Ground state of a quantum graph with one independent loop and eight Dirichlet ends

The wires are AB, AJ, BC, CD, CE, DG, EF, FH, HI, IJ, AO, BO, DO, EO, FO, HO, IO, JO of length 1. On each, the Hamiltonian is −d²/dx². At an end marked O, ψ = 0. At the vertices A to J, ψ is continuous and its outgoing slopes add up to zero. Bound the lowest level λ₁.

Bounds are rounded outwards (lower ones down, upper ones up), and the tabulated energies are rounded up. Gaps come from the printed bounds.

The total length is 18, and cutting DG would isolate a part from O, so rearrangement onto an interval with one free end gives λ₁ ≥ π²/1296 ≥ 0.00761.

The torsion function w solves −w″ = 1. Its vertex values, named after the vertices, obey Σ(own − neighbour's)/ℓ = Σℓ/2, summed over a vertex's wires, of lengths ℓ:

6A − 2B − 2J = 3
−2A + 6B − 2C = 3
−2B + 6C − 2D − 2E = 3
−2C + 6D − 2G = 3
−2C + 6E − 2F = 3
−2E + 6F − 2H = 3
−2D + 2G = 1
−2F + 6H − 2I = 3
−2H + 6I − 2J = 3
−2A − 2I + 6J = 3

So (A, B, C, D, E, F, G, H, I, J) = (538, 615, 818, 735, 615, 538, 898, 510, 503, 510)/326.

wire | ℓ | w, with x from the first end | maximum | ∫w | ∫w²
AB | 1 | 269/163 + 120x/163 − x²/2 | 1.921 at x = 120/163 | 1.852 | 3.4350
AJ | 1 | 269/163 + 135x/326 − x²/2 | 1.736 at x = 135/326 | 1.691 | 2.8605
BC | 1 | 615/326 + 183x/163 − x²/2 | 2.509 at C | 2.281 | 5.2375
CD | 1 | 409/163 + 40x/163 − x²/2 | 2.539 at x = 40/163 | 2.465 | 6.0842
CE | 1 | 409/163 − 20x/163 − x²/2 | 2.509 at C | 2.281 | 5.2375
DG | 1 | 735/326 + x − x²/2 | 2.7546 at G | 2.588 | 6.7196
EF | 1 | 615/326 + 43x/163 − x²/2 | 1.921 at x = 43/163 | 1.852 | 3.4350
FH | 1 | 269/163 + 135x/326 − x²/2 | 1.736 at x = 135/326 | 1.691 | 2.8605
HI | 1 | 255/163 + 78x/163 − x²/2 | 1.679 at x = 78/163 | 1.637 | 2.6812
IJ | 1 | 503/326 + 85x/163 − x²/2 | 1.679 at x = 85/163 | 1.637 | 2.6812
AO | 1 | 269/163 − 375x/326 − x²/2 | 1.650 at A | 0.908 | 1.0537
BO | 1 | 615/326 − 226x/163 − x²/2 | 1.887 at B | 1.027 | 1.3518
DO | 1 | 735/326 − 286x/163 − x²/2 | 2.255 at D | 1.211 | 1.8906
EO | 1 | 615/326 − 226x/163 − x²/2 | 1.887 at E | 1.027 | 1.3518
FO | 1 | 269/163 − 375x/326 − x²/2 | 1.650 at F | 0.908 | 1.0537
HO | 1 | 255/163 − 347x/326 − x²/2 | 1.564 at H | 0.866 | 0.9545
IO | 1 | 503/326 − 170x/163 − x²/2 | 1.543 at I | 0.855 | 0.9305
JO | 1 | 255/163 − 347x/326 − x²/2 | 1.564 at J | 0.866 | 0.9545

For a positive function, the least value of −w″/w is a lower bound (Barta), so λ₁ ≥ 1/max w ≥ 0.3630. As a trial state, w gives λ₁ ≤ ∫w/∫w² ≈ 27.64/50.77, at most 0.5445.

Grounding one more vertex (ψ = 0 there) gives a lowest level of at most λ₂. The new torsion function peaks at 2.597 for A, 2.308 for B, 1.546 for C, 13/8 for D, 2.308 for E, 2.597 for F, 2.041 for G, 2.690 for H, 2.712 for I and 2.690 for J. With C grounded it has A = 60/47, B = 87/94, D = 1, E = 87/94, F = 60/47, G = 3/2, H = 66/47, I = 135/94, J = 66/47 and peaks on HI and on IJ, so Barta gives λ₂ ≥ 0.646.

With more digits, the energy of w is 27.6411/50.7733 ≈ 0.544402, and its variance is 18/50.7733 − 0.544402² ≈ 0.05814. Temple's bound is 0.544402 − 0.05814/(0.646 − 0.544402), which leaves nothing. Each further step solves −v″ = w and replaces w by v. The table gives its energy and variance, and Temple's bound both with λ₂ ≥ 0.646 and with λ₂ ≥ 0.844, which an exact count of levels proves.

step | upper | variance | lower, with 0.646 | with 0.844 | smaller gap/upper | time so far
1 | 0.5445 | 0.05814 | no bound | 0.3503 | 36% | <1 ms
2 | 0.5187 | 0.00459 | 0.4826 | 0.5045 | 2.7% | 3 ms
3 | 0.51003 | 0.00167 | 0.4977 | 0.5050 | 0.99% | 6 ms
4 | 0.50684 | 0.00061 | 0.5024 | 0.5050 | 0.36% | 8 ms

With the bound on λ₂ at 1.67 times the last energy, this converges slowly. On a wire of length ℓ, a solution of energy k² is fixed by its end values, which allows an exact count. The number of levels below k² is Σ⌊kℓ/π⌋ plus the number of negative Gaussian pivots of the vertex matrix with diagonal Σ cot kℓ and off-diagonals −1/sin kℓ.

Here every kℓ is below π, so only the pivots count.

k | pivots, A to J | count
0.7106 | 3.49, 2.81, 2.65, 2.60, 2.30, 2.46, 0.089, 2.00, 2.31, 0.0099 | 0
0.7107 | 3.49, 2.81, 2.65, 2.60, 2.30, 2.46, 0.089, 2.00, 2.31, −0.0051 | 1

The count alone gives 0.50495 ≤ λ₁ ≤ 0.50510. The iteration's best lower bound is sharper, so in all 0.5050 ≤ λ₁ ≤ 0.50510.